The hyperfine ground state of a donor with 43 nuclei

A spin 1/2, S₁, has H = Σ A S₁·I (model values, MHz) with 1 × ²⁰⁹Bi (I = 9/2, A = 50), 6 × ²⁹Si (I = 1/2, A = 15), 12 × ²⁹Si (I = 1/2, A = 12) and 24 × ²⁹Si (I = 1/2, A = 1). Bound the lowest energy E₀.

Bounds are rounded outwards (lower ones down, upper ones up), term by term in the sums for δ. Errors come from the printed bounds.

E₀ is at least the sum of the minima of H's parts, and for spins a ≤ b a dot product lies between −a(b+1) and ab. Nucleus by nucleus, E₀ ≥ −50×(1/2)×(9/2 + 1) − 6×15×(1/2)×(1/2 + 1) − 12×12×(1/2)×(1/2 + 1) − 24×1×(1/2)×(1/2 + 1) = −331.

Call the groups' total spins S₂ to S₅. A star of bonds has no sign problem, so by Perron–Frobenius the ground state has each at its largest size, K = 9/2 for S₂, 6×1/2 = 3 for S₃, 12×1/2 = 6 for S₄ and 24×1/2 = 12 for S₅. Lieb–Mattis gives its total spin, S = |9/2 + 3 + 6 + 12 − 1/2| = 25. The collinear state gives E₀ ≤ −(1/2)×(50×9/2 + 15×3 + 12×6 + 1×12) = −177, and group by group E₀ ≥ −50×(1/2)×(9/2 + 1) − 15×(1/2)×(3 + 1) − 12×(1/2)×(6 + 1) − 1×(1/2)×(12 + 1) = −216.

Slice the couplings into nested layers, each with one coupling to a sum of spins S(…):
  35 S₁·S₂ ≥ −35×(1/2)×(9/2 + 1) = −96.25
  3 S₁·S(2,3) ≥ −3×(1/2)×(15/2 + 1) = −12.75
  11 S₁·S(2,3,4) ≥ −11×(1/2)×(27/2 + 1) = −79.75
  S₁·S(2,3,4,5) ≥ −1×(1/2)×(51/2 + 1) = −13.25
So E₀ ≥ −202.

For spin 1/2 and A > 0 the ground state has every group up and the central spin down, mixed with single flip-flops. Its energy is −ΣAK/2 − δ, where the secular equation reads δ = Σ A²K/(2ΣAK + 2δ − A). Here 2ΣAK = 708 and A²K = 50²×9/2 = 11250, 15²×3 = 675, 12²×6 = 864, 1²×12 = 12. The right side falls with δ, so upper and lower bounds alternate, starting from half the largest A:
  δ ≤ 25 gives δ ≥ 11250/708 + 675/743 + 864/746 + 12/757 ≥ 15.88 + 0.9 + 1.15 + 0.01 = 17.94
  δ ≥ 17.94 gives δ ≤ 11250/693.88 + 675/728.88 + 864/731.88 + 12/742.88 ≤ 16.22 + 0.93 + 1.19 + 0.02 = 18.36
  δ ≤ 18.36 gives δ ≥ 11250/694.72 + 675/729.72 + 864/732.72 + 12/743.72 ≥ 16.193 + 0.925 + 1.179 + 0.016 = 18.313
  δ ≥ 18.313 gives δ ≤ 11250/694.626 + 675/729.626 + 864/732.626 + 12/743.626 ≤ 16.196 + 0.926 + 1.18 + 0.017 = 18.319
So E₀ ≥ −(708/4 + 18.319) = −195.319, and E₀ ≤ −195.313.

From above, couple spins of sizes a and b to c (a ⊗ b → c), step by step. In a coupled state Sᵢ acts as gᵢS(X) (projection theorem), with g = 1 at first. Joining X to Y adds the energy G times the product S(X)·S(Y), where G = Σ A gᵢgⱼ over the bonds between them:
  Align S(2,3) to 15/2: g = 2/5 for spin 3 and 3/5 for spin 9/2.
  Align S(4,5) to 18: g = 1/3 for spin 6 and 2/3 for spin 12.
  S₁ with S(2,3), 1/2 ⊗ 15/2 → 7: product (56 − 0.75 − 63.75)/2 = −4.25, G = 50×(3/5) + 15×(2/5) = 36, energy −153; g scales by (0.75 − 4.25)/56 = −1/16 and 17/16.
  S(1,2,3) with S(4,5), 7 ⊗ 18 → 25: product (650 − 56 − 342)/2 = 126, G = 12×(−1/16)×(1/3) + 1×(−1/16)×(2/3) = −7/24, energy −36.75.
So E₀ ≤ −153 − 36.75 = −189.75, with S = 25.

Diagonalizing 5 states certifies −195.3162 ≤ E₀ ≤ −195.3161 MHz. Measured from the upper end, and relative to the 18.3161 that it gains below the collinear state, the errors are 741% for nuclei, 113% for groups, 36% for layers, 0.016% for δ's lower bound on E₀ and 30% for the coupled state. At total Sᶻ = 25, ⟨Sᶻ⟩ ≈ −0.450 for S₁, 4.456 for S₂, 2.998 for S₃, 5.997 for S₄ and 12.000 for S₅, which add up to it apart from rounding.